The one-dimensional exponential model of [Be–He]²⁺

Four electrons on a continuous line repel by w(r) = exp(−r/3), in atomic units. Fixed nuclei of charges 4 and 2 at x = −1 and 1 attract each with v(x) = −4 exp(−|x + 1|/3) − 2 exp(−|x − 1|/3). E is the lowest singlet. Nuclear repulsion is not included.

Bounds, including those on v, orbital energies and Onsager's cost, are rounded outwards (lower ones down, upper ones up). Gaps and the percentage recovered come from the printed numbers.

Cutting the line at ±8 with Neumann conditions can only lower E, and v ≥ −0.488 outside. With one, two, three or four electrons out there, their repulsion dropped and the rest bounded as below, the energy is at least −9.899 − 0.488 = −10.387, −7.691 − 2 × 0.488 = −8.667, −4.224 − 3 × 0.488 = −5.688 or −4 × 0.488 = −1.952. So a lower bound for |x| < 8 holds on the whole line, up to −10.387.

At the nuclei, v(−1) = −4 − 2 exp(−2/3) = −5.027 and v(1) = −4 exp(−2/3) − 2 = −4.054. Inside the cuts, orbitals 1 to 4 have energies of at least −4.224, −3.380, −2.616, −2.025. Dropping w gives E ≥ −2 × 4.224 − 2 × 3.380 = −15.208.

Onsager: w is positive definite, so the four electrons with countercharges 2 and 1.4 at −1 and 1 have energy ≥ 0, self-terms included. In place of their repulsion, v becomes −2 exp(−|x + 1|/3) − 0.6 exp(−|x − 1|/3), at a cost of ½(4 + 2² + 1.4²)w(0) + 2.8w(2) ≤ 6.418. The new levels inside the cuts give E ≥ −2 × 1.783 − 2 × 1.204 − 6.418 = −12.392, recovering 76% of w's effect (about 3.71).

A preliminary trial state gives E ≤ −11.49. Bazley's inequality w ≥ P[P(w + c)⁻¹P]⁻¹P − c holds for any projection P and shift c > 0. If P keeps the orbital products with energy under the cutoff −11.49 + 6c, all others stay at or above −11.49, and a finite matrix gives the bound. Projected singly, the pairs in the orbitals (1,1,2,2), even or odd under exchange, would trade means for harmonic means:
pair | number | ⟨w⟩ | 1/⟨1/(w + 0.2)⟩ − 0.2
(1,1) even | 1 | 0.771 | 0.745
(1,2) odd | 3 | 0.650 − 0.085 ≈ 0.565 | 0.540
(1,2) even | 1 | 0.650 + 0.085 ≈ 0.735 | 0.699
(2,2) even | 1 | 0.647 | 0.584
First order is about −15.208 + 0.771 + 3 × 0.565 + 0.735 + 0.647 ≈ −11.360. The cutoff −10.29 keeps 87 singlets and gives −11.502. The best trial state's main configurations in the first eight orbitals have these uncertified weights.
orbitals | energy | in that matrix's lowest state | in the best trial state
(1,1,2,2) | −2 × 4.224 − 2 × 3.380 = −15.208 | 0.8890 | 0.8876
(1,1,2,4) | −2 × 4.224 − 3.380 − 2.025 = −13.853 | 0.0659 | 0.0668
(1,2,2,3) | −4.224 − 2 × 3.380 − 2.616 = −13.600 | 0.0328 | 0.0331
(1,1,3,3) | −2 × 4.224 − 2 × 2.616 = −13.680 | 0.0060 | 0.0062
(1,1,2,3) | −2 × 4.224 − 3.380 − 2.616 = −14.444 | 0.0047 | 0.0047
(1,2,3,4) | −4.224 − 3.380 − 2.616 − 2.025 = −12.245 | 0.0003 | 0.0003
(1,2,3,3) | −4.224 − 3.380 − 2 × 2.616 = −12.836 | 0.0003 | 0.0003
all others | – | 0.0010 | 0.0010

Rayleigh–Ritz with walls at ±8 gives upper bounds, and gaps are relative to w's effect, 3.71.
c | cutoff | Neumann states | lower | upper | gap | time
0.2 | −10.29 | 87 | −11.5020 | −11.4965 | 0.15% | 70 ms
0.5 | −8.49 | 274 | −11.4992 | −11.4969 | 0.062% | 0.13 s
1 | −5.49 | 1170 | −11.49795 | −11.49713 | 0.022% | 0.92 s
At the fixed cutoff −8.49, c = 0.025 gives −11.5009, c = 0.25 gives −11.4998, c = 0.5 gives −11.4992 and c = 0.55 gives only the omitted states' −8.49 − 6 × 0.55 = −11.79. Altogether −11.49795 ≤ E ≤ −11.49713.

Moving the two nuclei gives:
distance | nuclear repulsion | that plus E
1 | 8w(1) = 5.7323 | [−6.4748, −6.4730]
1.5 | 8w(1.5) = 4.8522 | [−7.0317, −7.0301]
2 | 8w(2) = 4.107337 | [−7.39062, −7.38979]
2.5 | 8w(2.5) = 3.4768 | [−7.6069, −7.6056]
3.5 | 8w(3.5) = 2.4912 | [−7.7823, −7.7804]
The total falls at each step outwards.